Sums of squares for the gap of a 5-state chain with a matrix-product ground state

On an infinite chain with the states |0⟩, |1⟩, |2⟩, |3⟩, |4⟩, Ω has amplitudes ⋯A(s₁)A(s₂)⋯, where
A(0) = [[2,0,0], [0,0,2], [0,−1,0]]
A(1) = [[0,3,0], [1,0,0], [1,0,0]]
A(2) = [[0,0,0], [0,2,1], [0,−1,1]]
A(3) = [[0,1,2], [2,0,0], [0,0,0]]
A(4) = [[1,0,0], [0,0,0], [0,2,−1]]
In H = Σhᵢ, each h projects 2 adjacent sites on the kernel of their density matrix in Ω. Bound the bulk gap Δ.

All bounds are rounded outwards (lower ones down, upper ones up). The percentage width comes from the printed bounds, as does the percentage after “at least”, which is rounded down.

The entries of A(s₁)A(s₂) give the 2-site states that occur in Ω:
(1,1): 4|00⟩ + 2|04⟩ + 3|11⟩ + 6|13⟩ + 3|31⟩ + 2|33⟩ + 2|40⟩ + |44⟩
(1,2): 6|01⟩ + 2|03⟩ + 6|12⟩ − 2|30⟩ + 4|34⟩ + 3|41⟩ + |43⟩
(1,3): 4|03⟩ + 6|10⟩ + 3|12⟩ + 2|30⟩ + 3|32⟩ − 2|34⟩ + 2|43⟩
(2,1): 2|01⟩ + 2|10⟩ + |14⟩ + 3|21⟩ + 4|23⟩ + 4|30⟩ + 2|34⟩
(2,2): −2|00⟩ − 2|02⟩ + 4|04⟩ + 3|11⟩ + |13⟩ − |20⟩ + 3|22⟩ + 2|24⟩ + 6|31⟩ + 2|33⟩
(2,3): 2|02⟩ − 2|04⟩ + 2|13⟩ + 4|20⟩ + 3|22⟩ − |24⟩ + 4|33⟩
(3,1): −|01⟩ − 2|03⟩ + 2|10⟩ + |14⟩ − 2|23⟩ + |41⟩ + 4|43⟩
(3,2): −2|02⟩ + 3|11⟩ + |13⟩ − |20⟩ − 3|22⟩ + 2|24⟩ + |40⟩ + 5|42⟩ − 2|44⟩
(3,3): −2|00⟩ − |02⟩ + 2|13⟩ − 2|20⟩ − |24⟩ + 4|40⟩ + |42⟩ + |44⟩
They span 9 of 25 dimensions. Products of length 2 span all 3×3 matrices and 3 sites have exactly 9 zero-energy states. So on any longer stretch those differ only by their end indices, and Ω is the infinite chain's only one. The range of h, split into the parts P that it does not mix, is the orthogonal complement, spanned by these vectors:
P₁: |00⟩ − |02⟩ + |11⟩ − |13⟩ − |20⟩ + |22⟩ − |24⟩ − |31⟩ + |33⟩; |04⟩ + |11⟩ + |22⟩ + |24⟩ − 2|31⟩ + |44⟩; |04⟩ − 2|24⟩ − 2|44⟩; |00⟩ + |02⟩ − |13⟩ + |22⟩ − |24⟩ + |31⟩ − |33⟩ + |40⟩ + |42⟩ − |44⟩; |00⟩ − |04⟩ − |11⟩ − 2|20⟩ + |22⟩ + |24⟩ + |33⟩ − |44⟩; 2|02⟩ + |04⟩ − |13⟩ − 2|20⟩ − |22⟩ + |24⟩ − |31⟩ + 3|33⟩ + |44⟩; |00⟩ − |02⟩ + 2|04⟩ − 3|11⟩ − |13⟩ + |20⟩ − |22⟩ + |24⟩ + 2|33⟩ + |40⟩ + |42⟩ + |44⟩; |00⟩ − 3|02⟩ − |04⟩ + |11⟩ − 2|13⟩ + 2|20⟩ − |22⟩ + |24⟩ + |33⟩ + 3|40⟩ − 3|42⟩ − |44⟩
P₂: |01⟩ − |12⟩ + |14⟩ − |21⟩ + |32⟩; |01⟩ − |03⟩ + |10⟩ − |23⟩ − |41⟩ − |43⟩; |01⟩ + |10⟩ − |12⟩ − |14⟩ − |21⟩ − |32⟩; |01⟩ − |12⟩ − |14⟩ + |21⟩ − |23⟩ + |32⟩; |03⟩ − |23⟩ + |30⟩ − 2|32⟩; |03⟩ + |10⟩ − |12⟩ + 2|21⟩ − 2|30⟩ − |32⟩; |01⟩ − |03⟩ + |12⟩ + |14⟩ + |21⟩ + |23⟩ − |30⟩ − |32⟩ − 3|34⟩; |01⟩ + |03⟩ − |10⟩ + |14⟩ + |21⟩ − |30⟩ − 4|41⟩ + 2|43⟩

The transfer map E(X) = ΣA(s)XA(s)ᵀ is [[5,10,2,2,4], [5,4,2,2,5], [1,−2,2,−3,1], [1,−2,−3,2,1], [1,6,−3,−3,2]] on X₁₁,X₂₂,X₂₃,X₃₂,X₃₃ and [[0,4,5,4], [0,−1,3,0], [5,4,0,4], [3,0,0,−1]] on X₁₂,X₁₃,X₂₁,X₃₁. From (x + 5)(x + 1)(x − 1)(x − 5)(x − 14)(x² + 5x + 14)(x² − 4x − 29) = 0 its top eigenvalue is λ = 14, with left eigenvector L = [[79,0,0], [0,122,11], [0,11,79]] and right R = diag(18, 13, 8). The next in modulus is 7.74, so the correlation length is 1.69.

One site has density matrix [[10619,0,2869,0,614], [0,13257,0,7869,0], [2869,0,8583,0,−2202], [0,7869,0,12339,0], [614,0,−2202,0,6162]]/50960. A single mode Σₓe^(ikx)(Oₓ − ⟨O⟩)Ω is orthogonal to Ω, so Δ is at most its energy f/S, where f and S are the Fourier sums over all x of ⟨O₀†HOₓ⟩ and of the connected Cₓ = ⟨O₀†Oₓ⟩. Cₓ and S come from unrounded values. The 9 best distinct bounds from the |s⟩⟨t|, with k the best multiple of π/2 or π/3 for each O:
O | ⟨O⟩ | C₀, C₁, C₂ | f | k | S | Δ ≤
|0⟩⟨1| | 0 | 0.260, 0.00888, 0.00712 | 0.2413 − 0.006419 cos k | 0 | 0.3021 | 0.778
|0⟩⟨2| | 0.0563 | 0.165, 0.0167, 0.00682 | 0.1575 − 0.007560 cos k | 0 | 0.2193 | 0.684
|0⟩⟨3| | 0 | 0.242, −0.000891, 0.0166 | 0.2154 − 0.003224 cos k | 0 | 0.2989 | 0.710
|0⟩⟨4| | 0.0120 | 0.121, 0.00764, 0.000557 | 0.1121 − 0.005213 cos k | 0 | 0.1373 | 0.779
|1⟩⟨4| | 0 | 237/1960, 81/35672, 0.0183 | 0.1319 − 0.001724 cos k | 0 | 0.1892 | 0.689
|3⟩⟨0| | 0 | 0.208, −0.000891, 0.0166 | 0.2208 − 0.01260 cos k | 0 | 0.2652 | 0.786
|3⟩⟨1| | 0.154 | 0.236, 0.0266, 0.00446 | 0.2952 − 0.009284 cos k | 0 | 0.3027 | 0.945
|3⟩⟨2| | 0 | 0.168, 0, 0.0137 | 0.17306 − 0.015001 cos k | 0 | 0.21055 | 0.751
|4⟩⟨1| | 0 | 0.260, 81/35672, 0.0183 | 0.3022 − 0.003182 cos k | 0 | 0.3284 | 0.911
Optimizing a plane wave of one tensor B that replaces the A's on 1, 2, 3 sites (36, 180, 900 parameters, 5 s) gives Δ ≤ 0.0832, 0.0737, 0.0727 at k = 0.

Lower bounds. Let εₘ be the least nonzero level of m consecutive terms with open ends. Terms more than 1 apart commute, so their products are ≥ 0, and ‖h‖ ≤ 1. Squaring the block and adding its translates, as Knabe did, then gives Δ ≥ (mεₘ − 1)/(m − 1), which no length below makes positive. More flexibly, a semidefinite program makes Σᵢⱼhᵢhⱼ/(m − |i − j|) − γΣhᵢ/m + Y⊗1 − 1⊗Y ≥ 0 on the block, where Y acts on the excited states of m − 1 terms, within each class of strings that they connect. Over all translates Y cancels and only distant products are missing, so H² ≥ γH and Δ ≥ γ.
m | largest matrix | εₘ ≥ | unknowns in Y | γ | seconds
2 | 63 | 0.0846 | 72 | fails (≈ −0.48) | 0.06
3 | 313 | 0.0987 | 3422 | 0.0521 | 16

What mattered at m = 3. Each version of that inequality is limited by a worst block state (uncertified), whose products at distance 0, 1, … add up to about the best γ, in units of its energy. With Y = 0 it has 11, 51, 38% of its energy on successive terms, whereas Y forces equal shares.
version | % of its energy in the leading parts of h | products by distance | γ
Y = 0 | P₁: 52, P₂: 48 | 1.000, −1.344, 0.025 | none
no products beyond distance 1 | P₂: 57, P₁: 43 | 1.000, −1.172 | none
full | P₂: 58, P₁: 42 | 1.0000, −1.0157, 0.0678 | 0.0521
The best trial state puts 40, 60% of its energy in P₁, P₂.

So 0.0521 ≤ Δ ≤ 0.0727, a width of 28% of the upper bound. The level ε₃ exceeds Δ by at least 35%. A ring of 6 sites has gap 0.0698 (uncertified).